One- and two-photon Jaynes–Cummings model: lowest level of a sector

A doublet (σz = ±1, σ₊ = σ₋† = |↑⟩⟨↓|) couples to an untruncated oscillator a. In units of a's quantum,
H = a†a + 0.25σz + 0.6(a²σ₊ + a†²σ₋) + 0.8(aσ₊ + a†σ₋).
Enclose the lowest energy E among the states that H connects to |1,↓⟩ (one quantum).

Bounds are rounded outwards (lower ones down, upper ones up). Gaps, misses and percentage errors come from the printed numbers.

a²σ₊ annihilates |1,↓⟩, and aσ₊ and a†²σ₋ alternately generate |1,↓⟩, |0,↑⟩, |2,↓⟩, |1,↑⟩, |3,↓⟩, …. In this chain d(n) = ⟨n|H|n⟩ and β(n) = ⟨n−1|H|n⟩², counting sites from 0.
|j+1,↓⟩: d(2j) = (j+1) − 0.25 = j + 0.75, β(2j) = 0.36j(j+1).
|j,↑⟩: d(2j+1) = j + 0.25, β(2j+1) = 0.64(j+1).
Thus d = 0.75, 0.25, 1.75, 1.25, 2.75, 2.25, 3.75, 3.25, … and β = 0, 0.64, 0.72, 1.28, 2.16, 1.92, 4.32, 2.56, ….

For any weight q > 0, a link can lower the energy by at most qψ(n)² + (β/q)ψ(n−1)², by a completed square. So H ≥ diag R, with R(n) = d(n) − q(n) − β(n+1)/q(n+1) and q(0) = 0. The weights q(2j) = 0.75(j+1) and q(2j+1) = 0.5(j+1) give, for n ≥ 1,
R(2j) = j + 0.75 − 0.75(j+1) − 1.28 = 0.25j − 1.28,
R(2j+1) = j + 0.25 − 0.5(j+1) − 0.48(j+1) = 0.02j − 0.73.
So R = −0.53, −0.73, −1.03, −0.71, −0.78, … and E ≥ R(2) = −1.03.

Now keep sites 0 to 11 exact. Beyond site 11, R(n) ≥ R(13) = −0.61 ≥ x = −0.737, so there the pivots of H − x, eliminated inwards by p(n) = d(n) − x − β(n+1)/p(n+1), are at least q(n). From q(12) = 5.25, rounding down:
p(11): 5.987 − 15.12/5.25 → 3.107
p(10): 6.487 − 3.84/3.107 → 5.251
p(9): 4.987 − 10.8/5.251 → 2.93
p(8): 5.487 − 3.2/2.93 → 4.394
p(7): 3.987 − 7.2/4.394 → 2.348
p(6): 4.487 − 2.56/2.348 → 3.396
p(5): 2.987 − 4.32/3.396 → 1.714
p(4): 3.487 − 1.92/1.714 → 2.366
p(3): 1.987 − 2.16/2.366 → 1.074
p(2): 2.487 − 1.28/1.074 → 1.295
p(1): 0.987 − 0.72/1.295 → 0.431
p(0): 1.487 − 0.64/0.431 → 0.002
All are positive, so E ≥ −0.737. The state ψ = (27, −50, 33, −34, 21, −17, 11, −7, 4, −2, 1) has Σψ² = 6395 and Σdψ² = 546.75 + 625 + 1905.75 + 1445 + 1212.75 + 650.25 + 453.75 + 159.25 + 76 + 17 + 5.75 = 7097.25, and the links subtract 2(1350√0.64 + 1650√0.72 + 1122√1.28 + 714√2.16 + 357√1.92 + 187√4.32 + 77√2.56 + 28√7.2 + 8√3.2 + 2√10.8) ≥ 11802.7, so ⟨H⟩ ≤ (7097.25 − 11802.7)/6395 ≤ −0.735.

The coupling lowers the level by S = d(1) − E ≈ 0.987. Each row is a separate certificate, whose pivots keep more digits than the worked ones.
last site kept | lower (pivots) | upper (chain cut there) | gap/S | time
1 | −1.03 (tail) | −0.33 | 0.71 | 3 ms
3 | −0.78 (tail) | −0.63 | 0.15 | 2 ms
6 | −0.741 | −0.725 | 0.016 | 3 ms
10 | −0.73662 | −0.73622 | 4.1e-4 | 4 ms
14 | −0.7365228 | −0.7365187 | 4.2e-6 | 4 ms
18 | −0.736521800 | −0.736521778 | 2.2e-8 | 4 ms
(tail): set by the least R further out.

The bound −1.03 misses by 30% of S, of which 95.5% is ⟨R⟩ − R(2) and 4.5% the dropped squares. Uncertified, ⟨a†a⟩ ≈ 1.05 and ⟨σz⟩ ≈ 0.258.

Second-order perturbation theory about site 1 gives 0.25 − 0.64/0.5 − 0.72/1.5 ≈ −1.510, which is too low by 78% of S.